Limits on short-range order in an alloy on the chain

The infinite chain has a site at every integer x, and R is the distance between two sites. A fraction θ of the sites hold solute atoms (n = 1), and the rest host atoms (n = 0). Each symmetry class of pairs has a mean P = ⟨nᵢnⱼ⟩ and a Warren–Cowley parameter α = (P − θ²)/(θ − θ²).

class | R² | example | pairs per site
1 | 1 | 0 to 1 | 1
2 | 4 | 0 to 2 | 1
3 | 9 | 0 to 3 | 1
4 | 16 | −3 to 1 | 1

Bound α₄ from both sides, over all arrangements with (θ, α₁, α₂, α₃) = (1/4, 0.2, 0.3, −0.05), (1/5, −0.25, 0.7, −0.25), (1/6, 0.05, 0.8, 0), (1/2, −0.75, 0.5, −0.25), (1/3, 0.15, −0.05, 0.6), (1/2, −0.15, −0.4, −0.1), (1/6, 0.4, −0.1, 0.3), (1/2, 0.7, 0.5, 0.7) or (1/4, 0.1, 0.4, −0.3).

An inequality that holds in every state of a small cluster can be averaged over all the cluster's symmetry images. That makes it a linear constraint on the moments (θ, P₁, P₂, P₃, P₄) in any configuration, periodic or not. Below, a, b, c, … are the values on a cluster's sites, in order, and brackets give the classes of their pairs. Coexisting domains of periodic structures attain any weighted mean of their moments.

For (1/4, 0.2, 0.3, −0.05), P = (1 + 3α)/16.
Trivially P₁ ≥ 0, so α₁ ≥ −1/3. Let I be the pure host, with moments (0, 0, 0, 0, 0). Let II be solute atoms only where x ≡ 0, 2 mod 7 (7-site cell), with moments (2/7, 0, 1/7, 0, 0). The mixture (1/8) I + (7/8) II attains it.
On the pair a at 0, b at 1 [in class 1], L₁ = ⟨b(1−a)⟩ = θ − P₁ ≥ 0.
P₁ = θ − L₁ ≤ 1/4, so α₁ ≤ 1. Let III be the pure solute, with moments (1, 1, 1, 1, 1). The mixture (3/4) I + (1/4) III attains it.

Now fix α₁ = 0.2, so that P₁ = 1/10.
Trivially P₂ ≥ 0, so α₂ ≥ −1/3. Let IV be solute atoms only where x ≡ 0 mod 3 (3-site cell), with moments (1/3, 0, 0, 1/3, 0). Let V be solute atoms only where x ≡ 0, 1 mod 6 (6-site cell), with moments (1/3, 1/6, 0, 0, 0). The mixture (1/4) I + (3/20) IV + (3/5) V attains it.
On the pair 0, 2 [in class 2], L₂ = ⟨b(1−a)⟩ = θ − P₂ ≥ 0.
P₂ = θ − L₂ ≤ 1/4, so α₂ ≤ 1. Let VI be solute atoms only where x ≡ 0 mod 2 (2-site cell), with moments (1/2, 0, 1/2, 0, 1/2). The mixture (3/5) I + (3/10) VI + (1/10) III attains it.

Now fix α₂ = 0.3, so that P₁ = 1/10 and P₂ = 19/160.
Trivially P₃ ≥ 0, so α₃ ≥ −1/3. Let VII be solute atoms only where x ≡ 0, 1, 2 mod 6 (6-site cell), with moments (1/2, 1/3, 1/6, 0, 1/6). The mixture (13/32) I + (7/32) II + (3/40) VI + (3/10) VII attains it.
On the straight row a at 0, b at 1, c at 3 [ab in class 1; bc in 2; ac in 3], the integer N = a+b−c has ⟨N⟩ = θ and ⟨N²⟩ = 3θ + 2P₁ − 2P₂ − 2P₃, so N(N−1) ≥ 0 gives L₃ = θ + P₁ − P₂ − P₃ ≥ 0.
P₃ = θ + P₁ − P₂ − L₃ ≤ 37/160, so α₃ ≤ 9/10. Let VIII be host atoms only where x ≡ 0 mod 3 (3-site cell), with moments (2/3, 1/3, 1/3, 2/3, 1/3). The mixture (91/160) I + (3/32) IV + (3/80) VI + (3/10) VIII attains it.

Now fix α₃ = −0.05, so that P₁ = 1/10, P₂ = 19/160 and P₃ = 17/320.
Trivially P₄ ≥ 0, so α₄ ≥ −1/3. Let IX be solute atoms only where x ≡ 0, 1, 3, 6 mod 8 (8-site cell), with moments (1/2, 1/8, 1/4, 3/8, 0). Let X be solute atoms only where x ≡ 0, 1, 2, 3 mod 8 (8-site cell), with moments (1/2, 3/8, 1/4, 1/8, 0). The mixture (219/640) I + (217/640) II + (3/80) IV + (7/320) IX + (83/320) X attains it.
On the straight row −3, 0, 1 [bc in 1; ab in 3; ac in 4], (a+b−c)(a+b−c−1) ≥ 0 gives L₄ = θ − P₁ + P₃ − P₄ ≥ 0.
P₄ = θ − P₁ + P₃ − L₄ ≤ 13/64, so α₄ ≤ 3/4. Let XI be solute atoms only where x ≡ 0, 1 mod 4 (4-site cell), with moments (1/2, 1/4, 0, 1/4, 1/2). The mixture (327/640) I + (27/160) VI + (27/160) XI + (9/64) VII + (7/640) III attains it. These bounds on α₄ span 81% of a lone pair's range, −1/3 to 1.

For (1/5, −0.25, 0.7, −0.25), P = (1 + 4α)/25, so P₁ = 0, P₂ = 19/125 and P₃ = 0.
On the straight row −2, 0, 2 [ab, bc in 2; ac in 4], (a−b+c)(a−b+c−1) ≥ 0 gives L₅ = θ − 2P₂ + P₄ ≥ 0.
P₄ = 2P₂ + L₅ − θ ≥ 13/125, so α₄ ≥ 2/5. The mixture (57/125) I + (42/125) II + (26/125) VI attains it.
P₄ = θ − P₁ + P₃ − L₄ ≤ 1/5, so α₄ ≤ 1. Let XII be solute atoms only where x ≡ 0 mod 4 (4-site cell), with moments (1/4, 0, 0, 0, 1/4). The mixture (63/125) I + (24/125) XII + (38/125) VI attains it. These bounds on α₄ span 48% of a lone pair's range, −1/4 to 1. They rule out α₄ = 0.

For (1/6, 0.05, 0.8, 0), P = (1 + 5α)/36, so P₁ = 5/144, P₂ = 5/36 and P₃ = 1/36.
P₄ = 2P₂ + L₅ − θ ≥ 1/9, so α₄ ≥ 3/5. The mixture (193/288) I + (31/144) VI + (1/24) IX + (5/72) X + (1/288) III attains it.
P₄ = θ − P₁ + P₃ − L₄ ≤ 23/144, so α₄ ≤ 19/20. The mixture (197/288) I + (17/72) VI + (1/24) XI + (1/48) VII + (5/288) III attains it. These bounds on α₄ span 29% of a lone pair's range, −1/5 to 1. They rule out α₄ = 0.

For (1/2, −0.75, 0.5, −0.25), P = (1 + α)/4, so P₁ = 1/16, P₂ = 3/8 and P₃ = 3/16.
P₄ = 2P₂ + L₅ − θ ≥ 1/4, so α₄ ≥ 0. The mixture (1/2) VI + (1/2) IX attains it.
On the sites of L₄, (b+c−a)(b+c−a−1) ≥ 0 gives L₆ = θ + P₁ − P₃ − P₄ ≥ 0.
P₄ = θ + P₁ − P₃ − L₆ ≤ 3/8, so α₄ ≤ 1/2. The mixture (3/16) IV + (5/8) VI + (3/16) VIII attains it. These bounds on α₄ span 25% of a lone pair's range, −1 to 1.

For (1/3, 0.15, −0.05, 0.6), P = (1 + 2α)/9, so P₁ = 13/90, P₂ = 1/10 and P₃ = 11/45.
On the straight row a at −1, b at 0, c at 1, d at 2, e at 3 [ab, bc, cd, de in 1; ac, bd, ce in 2; ad, be in 3; ae in 4], N = a−b+c−d+e has ⟨N⟩ = θ and ⟨N²⟩ = 5θ − 8P₁ + 6P₂ − 4P₃ + 2P₄, so N(N−1) ≥ 0 gives L₇ = 2θ − 4P₁ + 3P₂ − 2P₃ + P₄ ≥ 0.
P₄ = 4P₁ + 2P₃ + L₇ − 2θ − 3P₂ ≥ 1/10, so α₄ ≥ −1/20. The mixture (11/45) I + (13/30) IV + (4/45) XI + (8/45) X + (1/18) III attains it.
P₄ = θ + P₁ − P₃ − L₆ ≤ 7/30, so α₄ ≤ 11/20. The mixture (14/45) I + (3/10) IV + (2/45) VI + (4/15) XI + (7/90) III attains it. These bounds on α₄ span 40% of a lone pair's range, −1/2 to 1.

For (1/2, −0.15, −0.4, −0.1), P = (1 + α)/4, so P₁ = 17/80, P₂ = 3/20 and P₃ = 9/40.
On the sites of L₇, N = a+b+c+d+e has ⟨N⟩ = 5θ and ⟨N²⟩ = 5θ + 8P₁ + 6P₂ + 4P₃ + 2P₄, so (N−2)(N−3) ≥ 0 gives L₈ = 3 − 10θ + 4P₁ + 3P₂ + 2P₃ + P₄ ≥ 0.
P₄ = 10θ + L₈ − 3 − 4P₁ − 3P₂ − 2P₃ ≥ 1/4, so α₄ ≥ 0. The mixture (1/20) VI + (7/20) IX + (3/8) XI + (9/40) VII attains it.
P₄ = θ + P₁ − P₃ − L₆ ≤ 39/80, so α₄ ≤ 19/20. The mixture (1/32) I + (3/80) IV + (17/80) VI + (27/40) XI + (7/160) III attains it. These bounds on α₄ span 48% of a lone pair's range, −1 to 1.

For (1/6, 0.4, −0.1, 0.3), P = (1 + 5α)/36, so P₁ = 1/12, P₂ = 1/72 and P₃ = 5/72.
P₄ = 4P₁ + 2P₃ + L₇ − 2θ − 3P₂ ≥ 7/72, so α₄ ≥ 1/2. The mixture (5/8) I + (1/24) IV + (1/12) V + (7/36) XI + (1/18) X attains it.
P₄ = θ − P₁ + P₃ − L₄ ≤ 11/72, so α₄ ≤ 9/10. The mixture (2/3) I + (1/72) VI + (5/18) XI + (1/24) VII attains it. These bounds on α₄ span 33% of a lone pair's range, −1/5 to 1. They rule out α₄ = 0.

For (1/2, 0.7, 0.5, 0.7), P = (1 + α)/4, so P₁ = 17/40, P₂ = 3/8 and P₃ = 17/40.
P₄ = 4P₁ + 2P₃ + L₇ − 2θ − 3P₂ ≥ 17/40, so α₄ ≥ 7/10. The mixture (13/40) I + (3/40) IV + (3/20) XI + (1/10) X + (7/20) III attains it.
P₄ = θ − P₁ + P₃ − L₄ ≤ 1/2, so α₄ ≤ 1. The mixture (29/80) I + (1/40) VI + (1/4) XI + (29/80) III attains it. These bounds on α₄ span 15% of a lone pair's range, −1 to 1. They rule out α₄ = 0.

For (1/4, 0.1, 0.4, −0.3), P = (1 + 3α)/16, so P₁ = 13/160, P₂ = 11/80 and P₃ = 1/160.
On the straight row a at −2, b at −1, c at 0, d at 1, e at 2, f at 3, add these lines, whose means follow the arrows:
  c + d → 2θ
  −cd → −P₁
  −(ac + bd + ce + df) → −4P₂
  ad + be + cf → 3P₃
  ae + bf → 2P₄
Over 2⁶ states the least sum is 0, so L₉ = 2θ − P₁ − 4P₂ + 3P₃ + 2P₄ ≥ 0.
P₄ = (P₁ + 4P₂ + L₉ − 2θ − 3P₃)/2 ≥ 9/160, so α₄ ≥ −1/30. Let XIII be solute atoms only where x ≡ 0, 1, 2 mod 7 (7-site cell), with moments (3/7, 2/7, 1/7, 0, 0). The mixture (57/160) I + (21/80) II + (7/32) XIII + (9/80) VI + (1/20) X attains it.
P₄ = θ − P₁ + P₃ − L₄ ≤ 7/40, so α₄ ≤ 3/5. The mixture (9/20) I + (1/10) XII + (1/5) VI + (1/40) XI + (9/40) VII attains it. These bounds on α₄ span 48% of a lone pair's range, −1/3 to 1.

The searches whose results were kept took 0.07 s, with candidate clusters and inequalities already listed.